22 particles with the Coulomb repulsion 1/r in a periodic 3D cell

22 identical classical particles lie in a periodic cell of volume 22, which is a 1 : 1 : 2 box. They and their images interact by v(r) = 1/r, in a uniform neutralizing background. Enclose e₀, the least value of the energy per particle e.

Bounds are rounded outwards (lower ones down, upper ones up). Gaps come from the printed bounds.

The edges are 2.224, 2.224, 4.448, and the wave exp(2πik·x) with indices (n₁ n₂ n₃) has k² = q/19.784, where q = 4n₁² + 4n₂² + n₃². Take Ewald's split v = s + w with s = erfc(√π r)/r, and let a hat denote the Fourier transform. Then e = b + ½ Σ s(r) + ½ Σ m ŵ(k). The first sum is over a particle's partners and images, averaged over particles, and the second over k ≠ 0, with m = |Σ exp(2πik·x)|²/484. The constant is b = [−ŝ(0) − w(0)]/2 = −1.5. Both sums are nonnegative, and a particle's own images give 2.23×10⁻⁸, so e₀ ≥ −1.5000.

A Bravais lattice fits if its reciprocal basis has integer indices with determinant ±22. The best found are:
basis | q | first three r (partners) | ½ Σ s | ½ Σ m ŵ | e, at most
(2 −1 1) (1 −1 −4) (1 2 1) | 21, 24, 21 | 1.06 (6), 1.161 (4), 1.341 (2) | 0.02936 | 0.03317 | −1.43747
(1 0 4) (1 −2 0) (2 0 −3) | 20, 20, 25 | 0.99 (2), 1.055 (2), 1.112 (2) | 0.03185 | 0.03604 | −1.4321
(1 0 4) (1 −2 −1) (1 2 −2) | 20, 21, 24 | 1.016 (2), 1.036 (2), 1.089 (2) | 0.0320 | 0.0360 | −1.4320
(1 0 4) (1 −2 1) (2 0 −3) | 20, 21, 25 | 0.954 (2), 1.112 (2), 1.13 (2) | 0.0328 | 0.0357 | −1.4315
The best of 304 numerical descents is lower by 0.00079. A particle's nearest partners average 0.73 at 0.99–1.00, 3.82 at 1.04–1.08, 1.09 at 1.10–1.11, 2.18 at 1.12–1.15, 1.82 at 1.17–1.18 and 0.73 at 1.22–1.24, and its verified energy gives e₀ ≤ −1.43826.

Following Delsarte and Yudin, move a function g(x) = Σ g_k cos(2πk·x)/22 from the first sum to the second. Both stay nonnegative if g lies below s summed over images and g_k ≥ −ŵ(k), and the bound rises by [g₀ − g(0)]/2. Linear programs find g, and Taylor bounds on boxes prove the inequality. Gaps are relative to the 0.0617 between b and the upper bound. Unused waves have g_k = 0, so their ½ Σ m ŵ is dropped, which is listed for the best trial on the same scale. The relaxed (dual) optimum can give an unused wave an impossible m ≤ −0.002, and the first with k² < 5.5 is named.
q up to | waves | lower bound | gap | dropped | violated | seconds
5 | 16 | −1.4955 | 93% | 53% | m(1 0 2) = −0.45 | 0.2
13 | 54 | −1.4781 | 65% | 52% | m(1 1 3) = −0.20 | 0.3
24 | 140 | −1.4654 | 44% | 8.8% | m(2 1 3) = −0.0024 | 0.5
48 | 352 | −1.44545 | 12% | under 0.1% | m(0 0 7) = −0.087 | 0.8
72 | 660 | −1.44445 | 10% | under 0.1% | m(4 0 3) = −0.14 | 2.7
96 | 966 | −1.44427 | 9.7% | under 0.1% | m(2 1 9) = −0.027 | 2.9
So −1.44427 ≤ e₀ ≤ −1.43826.

Some waves of the best certificate, with m averaged over those related by symmetry (uncertified; 0 means zero within the solvers' tolerance):
indices | number | q | k | ŵ | ŵ + g_k | m, relaxed | m, trial
(0 0 1) | 2 | 1 | 0.225 | 5.37 | 5.41 | 0 | 0
(0 0 2) | 2 | 4 | 0.450 | 0.834 | 0.845 | 0 | 1×10⁻⁷
(1 0 0) | 4 | 4 | 0.450 | 0.834 | 0.840 | 0 | 3×10⁻⁶
(1 0 2) | 8 | 8 | 0.636 | 0.221 | 0.207 | 0 | 0.00043
(1 1 2) | 8 | 12 | 0.779 | 0.0781 | 0.0601 | 0 | 6×10⁻⁵
(1 0 3) | 8 | 13 | 0.811 | 0.0615 | 0.0457 | 0 | 0.00036
(0 0 4) | 2 | 16 | 0.899 | 0.0310 | 0.0145 | 0 | 0.0048
(2 0 0) | 4 | 16 | 0.899 | 0.0310 | 0.0137 | 0 | 0.0022
(1 1 3) | 8 | 17 | 0.927 | 0.0249 | 0.0117 | 0 | 0.0002
(2 0 1) | 8 | 17 | 0.927 | 0.0249 | 0.00898 | 0 | 0.0040
(1 0 4) | 8 | 20 | 1.005 | 0.0131 | 0.0029 | 0 | 0.00087
(2 0 2) | 8 | 20 | 1.005 | 0.0131 | 0.00046 | 0 | 0.0072
(2 1 0) | 8 | 20 | 1.005 | 0.0131 | 0.00027 | 0 | 0.00035
(2 1 1) | 16 | 21 | 1.030 | 0.0107 | 0 | 0.059 | 0.087
(1 1 4) | 8 | 24 | 1.101 | 0.00581 | 0 | 0.031 | 0.25
(2 1 2) | 16 | 24 | 1.101 | 0.00581 | 0 | 0.23 | 0.26
(0 0 5) | 2 | 25 | 1.124 | 0.00476 | 0 | 0.40 | 0
(2 0 3) | 8 | 25 | 1.124 | 0.00476 | 0 | 0.36 | 0.15
(1 0 5) | 8 | 29 | 1.211 | 0.00217 | 0 | 0.17 | 0.16
(2 1 3) | 16 | 29 | 1.211 | 0.00217 | 0 | 0.079 | 0.015
(2 0 4) | 8 | 32 | 1.272 | 0.00122 | 0 | 0.047 | 0.046
Over all waves, and from unrounded values, the trial's ½ Σ (ŵ + g_k) m is 39% of the gap, with 6% from (1 0 2), and its pairs' s − g is the rest.

The infinite bcc crystal has e = −1.44423. That lies within the enclosure, so no frustration is proved.